Closed walks for free fermions on an open chain of six sites

Each site has one fermion mode, and the number of particles is free. Enclose the lowest eigenvalue E₀ of
  (a) H = (−c₁†c₂ − c₂†c₃ − 2c₃†c₄ − c₄†c₅ − c₅†c₆ + h.c.) − c₁†c₁ + c₂†c₂ + c₃†c₃ + c₄†c₄ + c₅†c₅ − c₆†c₆
  (b) H = (c₁†c₂ − c₂†c₃ + c₃†c₄ − c₄†c₅ + c₅†c₆ + h.c.) + c₂†c₂ + c₅†c₅

Bounds, including intermediate ones, are rounded outwards (lower ones down, upper ones up). Percentages come from the rounded numbers as printed.

(a) Let T be the one-particle matrix. Filling its negative levels gives E₀ = (tr T − S)/2, with S = tr |T|. S is bounded through the traces of powers of T, which are sums over closed walks. Here tr T = 2. Applied to each site's unit vector, T, T² and T³ give
  site 1 (and 6, in another order): (−1, −1, 0, 0, 0, 0), (2, 0, 1, 0, 0, 0), (−2, −3, 1, −2, 0, 0)
  site 2 (and 5): (−1, 1, −1, 0, 0, 0), (0, 3, −2, 2, 0, 0), (−3, 5, −9, 6, −2, 0)
  site 3 (and 4): (0, −1, 1, −2, 0, 0), (1, −2, 6, −4, 2, 0), (1, −9, 16, −18, 6, −2)
Their squared norms add up to tr T² = 2·2 + 2·3 + 2·6 = 22, tr T⁴ = 2·5 + 2·17 + 2·61 = 166 and tr T⁶ = 2·18 + 2·155 + 2·702 = 1750. By Hölder's inequality, √((tr T²)³/tr T⁴) ≤ S ≤ √(n tr T²) for n sites. That is √(22³/166) ≤ S ≤ √(6·22), or 8.0090 ≤ S ≤ 11.4892.

By the rows' sums of absolute values, every level has a size x between 0 and 4. Sum over the levels a polynomial that is nonnegative there, and whose only odd power is x:
  (2x − 3)²(4 − x)(x + 7) = −4x⁴ + 139x² − 363x + 252, so S ≤ (−4·166 + 139·22 + 252·6)/363 = 1302/121 ≤ 10.7604
  (x² − 5x + 5)²(x² + 10x + 30) = x⁶ − 35x⁴ + 575x² − 1250x + 750, so S ≤ (1750 − 35·166 + 575·22 + 750·6)/1250 = 10.472
  x(x − 2)²(4 − x)(x² + 8x + 18) = −x⁶ + 26x⁴ − 232x² + 288x, so S ≥ (1750 − 26·166 + 232·22)/288 = 141/16 = 8.8125
Finally, E₀ = (2 − S)/2.

Hence −4.236 ≤ E₀ ≤ −3.4062, a gap of 19% of the upper bound's depth below the spectrum's mean (at 1). Numerically (uncertified) E₀ ≈ −4.1815, so the upper bound has 93% of the slack.

(b) Here tr T = 2. Applied to each site's unit vector, T, T² and T³ give
  site 1 (and 6): (0, 1, 0, 0, 0, 0), (1, 1, −1, 0, 0, 0), (1, 3, −1, −1, 0, 0)
  site 2 (and 5): (1, 1, −1, 0, 0, 0), (1, 3, −1, −1, 0, 0), (3, 5, −4, −1, 1, 0)
  site 3 (and 4): (0, −1, 0, 1, 0, 0), (−1, −1, 2, 0, −1, 0), (−1, −4, 1, 3, −1, −1)
So tr T² = 2 + 2·3 + 2·2 = 12, tr T⁴ = 2·3 + 2·12 + 2·7 = 44 and tr T⁶ = 2·12 + 2·52 + 2·29 = 186. By Hölder's inequality, √(12³/44) ≤ S ≤ √(6·12), or 6.2667 ≤ S ≤ 8.4853.

Now x ≤ 3:
  (2x − 3)²(3 − x)(x + 6) = −4x⁴ + 99x² − 243x + 162, so S ≤ (−4·44 + 99·12 + 162·6)/243 = 1984/243 ≤ 8.1647
  (x² − 3x + 2)²(x² + 6x + 11) = x⁶ − 12x⁴ + 75x² − 108x + 44, so S ≤ (186 − 12·44 + 75·12 + 44·6)/108 = 137/18 ≤ 7.6112
  x(x − 2)²(3 − x)(7x² + 49x + 100) = −7x⁶ + 131x⁴ − 1012x² + 1200x, so S ≥ (7·186 − 131·44 + 1012·12)/1200 = 3841/600 ≥ 6.4016
Finally, E₀ = (2 − S)/2.

Hence −2.8056 ≤ E₀ ≤ −2.2008, a gap of 19% of the upper bound's depth below the spectrum's mean (at 1). Numerically E₀ ≈ −2.6813, so the upper bound has 79% of the slack.